Enclosing the natural occupation numbers of furazan

Furazan, C₂H₂N₂O, is the planar ring O–N–CH–CH–N, numbered 1 to 5 in that order. The ring atoms lie on a circle in the yz plane, with z pointing from its centre to O1 and numbers increasing from +z towards +y, and outside bonds are radial. Its bonds, and their symmetric copies, are O1–N2 = 1.36, N2–C3 = 1.30, C3–C4 = 1.44 and C–H = 1.09 Å. Ĥ is the Coulomb Hamiltonian of 6 π electrons (30 more are frozen) in 5 orbitals: π₁² π₂² π₃² of Hartree–Fock (RHF) in cc-pVDZ, and the 2 virtual π combinations closest to the STO-3G space. Its rounded integrals define a finite-basis problem, not the continuum one. Energies are in mEh, with totals counted from E(RHF) = −260.562 Eh. The Fock levels are π₁ −695 (54% on O1), π₂ −452 (34% on O1), π₃ −431 (36% each on N2 and N5), π₄ 167 (30% each on N2 and N5) and π₅ 299 (36% each on C3 and C4). Percentages are uncertified weights of orbitals on atoms and, below, of vectors in excitations i → a of the RHF determinant (only the largest are listed).

ψ is the lowest of 28 ¹A₁ states (in C₂v), and n₁ ≥ … ≥ n₅ are the eigenvalues of its spin-summed one-electron density matrix. Given sharp floors L under its energy and β under the next level, bound them from the energies E and occupations of trial states φ: the normalized Møller–Plesset wavefunctions through a given order. Bounds are rounded outwards. Widths are taken from the printed bounds; other table entries, intermediate steps and diagnostics use unrounded values.

As an exception, sums of occupations come from their rounded bounds. The margin (±) from Weyl's inequality is rounded up.

The second ¹A₁ level (46% π₂ → π₄), rounded down, is β = 251. A verified Cholesky factorization of Ĥ − β plus a rank-one term proves that only ψ lies below it (this step needs the whole matrix, and is not timed below). A converged Temple bound gives L ≈ −61.8502. By Eckart, the angle between φ and ψ has sin²θ ≤ (E − L)/(β − L). Half of any orbital's occupation is a probability, sin²α, and no measurement separates two states by more than their angle, so α moves by at most θ. By min–max this holds for each n_k.

Order 2 lies 3.0677 above L, so θ ≤ arcsin √(3.0677/312.850) ≈ 0.09919. Its n₄ = 0.0644 has α = 0.1804, so ψ's lies between 2 sin²(0.1804 − θ) and 2 sin²(0.1804 + θ), in [0.013, 0.153]. Its n₃ = 1.9427 has α = 1.4007, so ψ's lies between 2 sin²(1.4007 − θ) and 2 sin²(1.4007 + θ), in [1.858, 1.990]. Weyl's inequality with the trace distance gives only n₄ = 0.0644 ± 0.199, which does not even prove it positive. The last column divides by the uncertified true n₄ = 0.100.
φ | dimension | ms to find φ | E − L | θ ≤ | true θ (uncertified) | n₃ of φ | of ψ | n₄ of φ | of ψ | width/n₄
RHF | 1 | <0.1 | 61.9 | 0.461 | 0.28 | 2 | [1.604, 2] | 0 | [0, 0.396] | 4.0
order 1 | 16 | <0.1 | 12.6 | 0.203 | 0.13 | 1.9724 | [1.801, 2] | 0.0328 | [0, 0.211] | 2.1
order 2 | 28 | <0.1 | 3.07 | 0.0992 | 0.067 | 1.9427 | [1.858, 1.990] | 0.0644 | [0.013, 0.153] | 1.4
order 3 | 28 | <0.1 | 0.783 | 0.0501 | 0.034 | 1.9246 | [1.881, 1.959] | 0.0827 | [0.047, 0.128] | 0.81
order 4 | 28 | 0.1 | 0.197 | 0.0251 | 0.017 | 1.9151 | [1.893, 1.935] | 0.0920 | [0.072, 0.115] | 0.43
order 6 | 28 | 0.1 | 0.0105 | 0.00581 | 0.0039 | 1.9081 | [1.9031, 1.9129] | 0.0986 | [0.093, 0.104] | 0.11
order 8 | 28 | 0.2 | 0.000477 | 0.00124 | 0.00092 | 1.9067 | [1.9056, 1.9078] | 0.0999 | [0.0988, 0.1010] | 0.022

With order 8's θ ≤ 0.00124:
occupation | φ's natural orbital | in φ | α | in ψ
n₁ | 80% π₁ | 1.9946 | 1.5189 | [1.99436, 1.99488]
n₂ | 80% π₂ | 1.9415 | 1.3989 | [1.9406, 1.9424]
n₃ | 100% π₃ | 1.9067 | 1.3531 | [1.9056, 1.9078]
n₄ | 100% π₄ | 0.0999 | 0.2254 | [0.0988, 0.1010]
n₅ | 100% π₅ | 0.0573 | 0.1701 | [0.0564, 0.0582]

The weak occupations, from n₄ on, add up to [0.1552, 0.1592], while 6 less the others gives [0.1549, 0.1595]. Between 0.02 and 1.98, a common rule for choosing active orbitals, lie n₂ to n₅, and provably no others. Lowering L by 0.1 would widen n₄ to [0.084, 0.117], by 1 to [0.056, 0.155] and by 10 to [0.004, 0.307].